Lowest level of an undecomino with repulsive walls

· · · · A ·
· · · · B ·
C D E F G H
· I J K · ·

In the union of these 11 unit squares, a particle has the energy ∫|∇ψ|² + ∮αψ², so that ∂ψ/∂n + αψ = 0 on the boundary. Here α = 3 on every wall. Bound the lowest eigenvalue λ, in the continuum. How does λ respond to a change of one wall?

Bounds are rounded outwards (lower ones down, upper ones up). Gaps come from the printed bounds.

A constant ψ gives λ ≤ (3×20)/11 = 60/11. Along a straight run of squares, the energy per unit probability is at least the lowest level of an interval with the same length and end coefficients.

direction | runs | length | α at the ends | level ≥
along x | A, B | 1 | 3, 3 | 3.906
along x | CDEFGH | 6 | 3, 3 | 0.222
along x | IJK | 3 | 3, 3 | 0.741
along y | ABG | 3 | 3, 3 | 0.741
along y | C, H | 1 | 3, 3 | 3.906
along y | DI, EJ, FK | 2 | 3, 3 | 1.421

No square's two runs are cheaper than G's, so slicing gives λ ≥ 0.963.

From above, try a piecewise bilinear ψ with these corner values:

 ·  ·  ·  ·  0  0  ·
 ·  ·  ·  ·  0  0  ·
 1  3  6  6  3  1  0
 0  5 17 17  5  0  0
 ·  2  6  6  2  ·  ·

Summed over A to K, ∫|∇ψ|² = (0 + 34 + 84 + 672 + 726 + 672 + 84 + 4 + 742 + 726 + 742)/6 = 2243/3 and ∫ψ² = (0 + 52 + 222 + 2478 + 5124 + 2478 + 222 + 4 + 2380 + 5124 + 2380)/36 = 5116/9. The integral of ψ² is 599/3 where α = 3. So λ ≤ 3030/1279 ≤ 2.370.

Hersch's method gives each shared edge its own number p, and adds p∫ψ² over that edge to the energy on one side and −p∫ψ² on the other, which changes nothing in total. Each square then separates into intervals with these Robin coefficients at their ends (α at walls), and λ is at least the lowest square's level. The table gives each interval's two coefficients and its ground state, with rounded constants and coordinates measured within the square, and adds up the exact levels, each rounded down.

square | x ends: ground state | y ends: ground state | level ≥
A | (3, 3): sin(1.98x + 0.58) | (−1.43, 3): sinh(1.36(1−y) + 0.49) | 3.906 − 1.853 = 2.053
B | (3, 3): sin(1.98x + 0.58) | (−1.37, 1.43): sinh(1.37(1−y) + 1.9) | 3.906 − 1.866 = 2.040
C | (3, −1.43): sinh(1.36x + 0.49) | (3, 3): sin(1.98y + 0.58) | −1.853 + 3.906 = 2.053
D | (1.43, −0.34): sin(0.663x + 0.43) | (0.12, 3): sin(1.27(1−y) + 0.40) | 0.439 + 1.602 = 2.041
E | (0.34, 0.29): cos(0.773x − 0.41) | (0.01, 3): sin(1.20(1−y) + 0.38) | 0.597 + 1.437 = 2.034
F | (−0.29, 1.02): sin(0.590(1−x) + 0.52) | (0.18, 3): sin(1.30(1−y) + 0.41) | 0.347 + 1.689 = 2.036
G | (−1.02, 1.43): sinh(0.964(1−x) + 0.82) | (3, 1.37): sin(1.72y + 0.52) | −0.929 + 2.964 = 2.035
H | (−1.43, 3): sinh(1.36(1−x) + 0.49) | (3, 3): sin(1.98y + 0.58) | −1.853 + 3.906 = 2.053
I | (3, −0.36): sin(0.899x + 0.29) | (3, −0.12): sin(1.11y + 0.35) | 0.807 + 1.229 = 2.036
J | (0.36, 0.3): cos(0.790x − 0.43) | (3, −0.01): sin(1.19y + 0.38) | 0.624 + 1.406 = 2.030
K | (−0.3, 3): sin(0.958(1−x) + 0.31) | (3, −0.18): sin(1.06y + 0.34) | 0.918 + 1.129 = 2.047

Hence λ ≥ 2.030, set by J. Subdividing tightens this. Each row below uses the optimal p on its grid for the lower bound, and Rayleigh–Ritz with piecewise biquadratic functions for the upper one. Graded parts grow as 1:3:5:… from both ends.

parts per side | numbers p | functions | lower | upper | gap/upper | time
1 | 12 | 65 | 2.037 | 2.067 | 1.5% | 6 ms
2 equal | 68 | 217 | 2.051 | 2.062 | 0.53% | 20 ms
4 graded | 312 | 785 | 2.0580 | 2.0610 | 0.15% | 30 ms
8 graded | 1328 | 2977 | 2.06004 | 2.06081 | 0.037% | 90 ms
16 graded | 5472 | 11585 | 2.06059 | 2.06080 | 0.010% | 0.4 s

With a single wall changed, the same two methods give these enclosures of λ, for seven of the twelve walls.

wall | α | lower | upper
left of C | 3 → 0 | 2.049 | 2.051
bottom of C | 3 → 0 | 1.998 | 1.999
top of CDEF | 3 → 0 | 1.019 | 1.021
right of AB | 3 → 0 | 2.025 | 2.027
left of I | 3 → 0 | 1.879 | 1.881
top of A | 3 → 0 | 2.060 | 2.061
top of H | 3 → 0 | 2.052 | 2.053